The 5fφ level of PN²¹⁺ at R = 0.8 bohr

An electron in ℝ³ has H = −½Δ − 15/r_A − 7/r_B in atomic units, with A and B fixed 0.8 apart. In ξ = (r_A+r_B)/0.8 and η = (r_B−r_A)/0.8, 5fφ has axial angular momentum m = 3, one node in ξ and no node in η. We enclose the 5fφ eigenvalue E.

Bounds are rounded outwards (lower ones down, upper ones up). Gaps and percentages come from the printed numbers, unless stated otherwise.

At R = 0 the level is the 5f state of charge 22, at −242/25. At large R, 5fφ becomes A's n = 5 parabolic state with n₁ = 1, n₂ = 0, at −9/2.

With E = −(25/8)p², 2r_Ar_B(H−E) splits into
X = −∂(ξ²−1)∂ + 9/(ξ²−1) + p²(ξ²−1) − 17.6ξ on ξ > 1 and Y = −∂(1−η²)∂ + 9/(1−η²) + p²(1−η²) − 6.4η on |η| < 1.
Let α be X's second eigenvalue, and β Y's lowest. Both grow with p, and they cancel at the p of 5fφ. So any p and λ with α ≥ λ ≥ −β prove E ≥ −(25/8)p², and the reverse inequalities prove the reverse.

For a lower bound take p = 1.66 and λ = −13.8, and put ν = 17.6/2p = 440/83 and x = 3.32(ξ−1). Expand in Laguerre functions, f = x^(3/2) e^(−x/2) Σ cₖLₖ⁽³⁾(x), whose squared norms go as the binomials C(k+3,3). X is the diagonal 6.64(k+2) − ν(ν−1) − 17.6, plus D†D with D = x d/dx + x/2 − 357/83, minus 14.94/(x+6.64). D†D is a sum of squares that link neighbouring k. The last term is −9/4 plus more squares, since f²x/(x+6.64) is the minimum of (f−d)² + xd²/6.64 over a second series d with coefficients dₖ. Dropping the squares that reach k ≥ 3 can only lower X + 13.8. It leaves a diagonal tail ≥ 4.34 and this form, exact in the proof and rounded here:
−15.57c₀² − 35.73c₁² − 22.92c₂² + (2.801c₀ + 4c₁)² + 4(1.801c₁ + 5c₂)² + 2.25(c₀ − d₀)² + 9(c₁ − d₁)² + 22.5(c₂ − d₂)² + 1.355(d₀ − d₁)² + 6.777(d₁ − d₂)².
Gaussian elimination, here and below on the exact form, gives the pivots 3.61 (d₀), −6.88 (c₀), 16.7 (d₁), 14.1 (c₁), 25.3 (d₂), 1.86 (c₂). Each negative one counts an eigenvalue under λ, and with one negative pivot, α ≥ −13.8.

On series Σ (2l+1)uₗPₗ⁽³⁾(η) of associated Legendre functions, Y − 13.8 has the form Σ C(l+3,6)[(2l+1)(l²+l−20.2)uₗ² + 6.4(l+4)(uₗ−uₗ₊₁)² + 2.7556(l+4)(l+5)(uₗ−uₗ₊₂)²/(2l+3)]. Dropping the squares that reach l ≥ 7 leaves a tail ≥ 35.8 and this symmetric 4×4 band matrix:
l | diagonal | to l+1 | to l+2 | pivot
3 | 4.546 | −44.8 | −17.15 | 4.55
4 | 516.9 | −358.4 | −126.3 | 75.4
5 | 5007 | −1613 | – | 1251
6 | 25545 | – | – | 20353
With no negative pivot, β ≥ 13.8 and E ≥ −(25/8)(1.66)² ≥ −8.62.

For an upper bound keep every square, but set the coefficients with k ≥ 3 or l ≥ 7 to zero, which can only raise α and β. At p = 1.65, λ = −13.85 and ν = 16/3, X + 13.85 gives
−15.91c₀² − 37.24c₁² − 27.11c₂² + (2.833c₀ + 4c₁)² + 4(1.833c₁ + 5c₂)² + 10(0.8333c₂)² + 2.25(c₀ − d₀)² + 9(c₁ − d₁)² + 22.5(c₂ − d₂)² + 1.364(d₀ − d₁)² + 6.818(d₁ − d₂)² + 20.45d₂²,
with pivots 3.61 (d₀), −7.03 (c₀), 16.8 (d₁), 13.0 (c₁), 45.6 (d₂), −3.18 (c₂), so α < −13.85. Y − 13.85 gives Σ C(l+3,6)[(2l+1)(l²+l−20.25)uₗ² + 6.4(l+4)(uₗ−uₗ₊₁)² + 2.7225(l+4)(l+5)(uₗ−uₗ₊₂)²/(2l+3)], which is about −3573 at (u₃, u₄, u₅, u₆) = (100, 9, 1, 0). So β < 13.85 and E < −8.50.

Keeping N Laguerre and L Legendre terms, and tuning p, gives these bounds on E. The spreads are the distances between the two bounds on α, and on β, at the true p.
N | L | α spread | β spread | lower | upper | gap/(−E) | time
0 | 0 | – | – | −15.1 | none | – | 8 ms
3 | 2 | 0.2 | 3 | −9.67 | −8.52 | 13% | 10 ms
3 | 4 | 0.2 | 0.008 | −8.595 | −8.540 | 0.64% | 8 ms
4 | 4 | 0.0002 | 0.008 | −8.5710 | −8.5685 | 0.029% | 10 ms
4 | 6 | 0.0002 | 3×10⁻⁶ | −8.568599 | −8.568544 | 0.00064% | 10 ms
5 | 6 | 4×10⁻⁶ | 3×10⁻⁶ | −8.5685722 | −8.5685700 | 2.6×10⁻⁵% | 8 ms
6 | 8 | 2×10⁻⁷ | 4×10⁻¹⁰ | −8.568570671 | −8.568570610 | 7.1×10⁻⁷% | 10 ms
The first row, with no squares, solves 12p + 8.8/p − 77.44/p² = 14.25. With long cuts but one whole group of squares omitted, the bound is −10.8 without D†D (26% too low), −10.6 without 6.4(1−η) (24% too low), −9.39 without p²(1−η²) (9.6% too low) and −8.86 without the differences of the dₖ (3.4% too low).

Uncertified, the eigenfunctions of X and Y for 5fφ have ⟨ξ⟩ = 2.931, ⟨ξ²⟩ = 10.60, ⟨η⟩ = 0.187 and ⟨η²⟩ = 0.140. So ⟨1/r_A⟩ = (5/2)(2.931 + 0.187)/(10.60 − 0.140) = 0.745, ⟨1/r_B⟩ = (5/2)(2.931 − 0.187)/(10.60 − 0.140) = 0.656. Their unrounded values give ⟨−½Δ⟩ = 7.19 and, by the virial theorem, dE/dR = 1.7.

Changing the number of ξ nodes from 1, cuts that reach a gap of 0.01% before rounding give:
level | ξ, η nodes | p | N | L | E
4fφ | 0, 0 | 2.0 | 3 | 5 | [−12.949, −12.947]
5fφ | 1, 0 | 1.7 | 4 | 5 | [−8.5687, −8.5685]
6fφ | 2, 0 | 1.4 | 6 | 5 | [−6.0795, −6.0794]
7fφ | 3, 0 | 1.2 | 10 | 4 | [−4.5341, −4.5337]
8fφ | 4, 0 | 1.1 | 15 | 4 | [−3.5098, −3.5096]
Written as −484/(2(n−δ)²), their midpoints have the quantum defects δ ≈ −0.323, −0.314, −0.309, −0.306 and −0.304.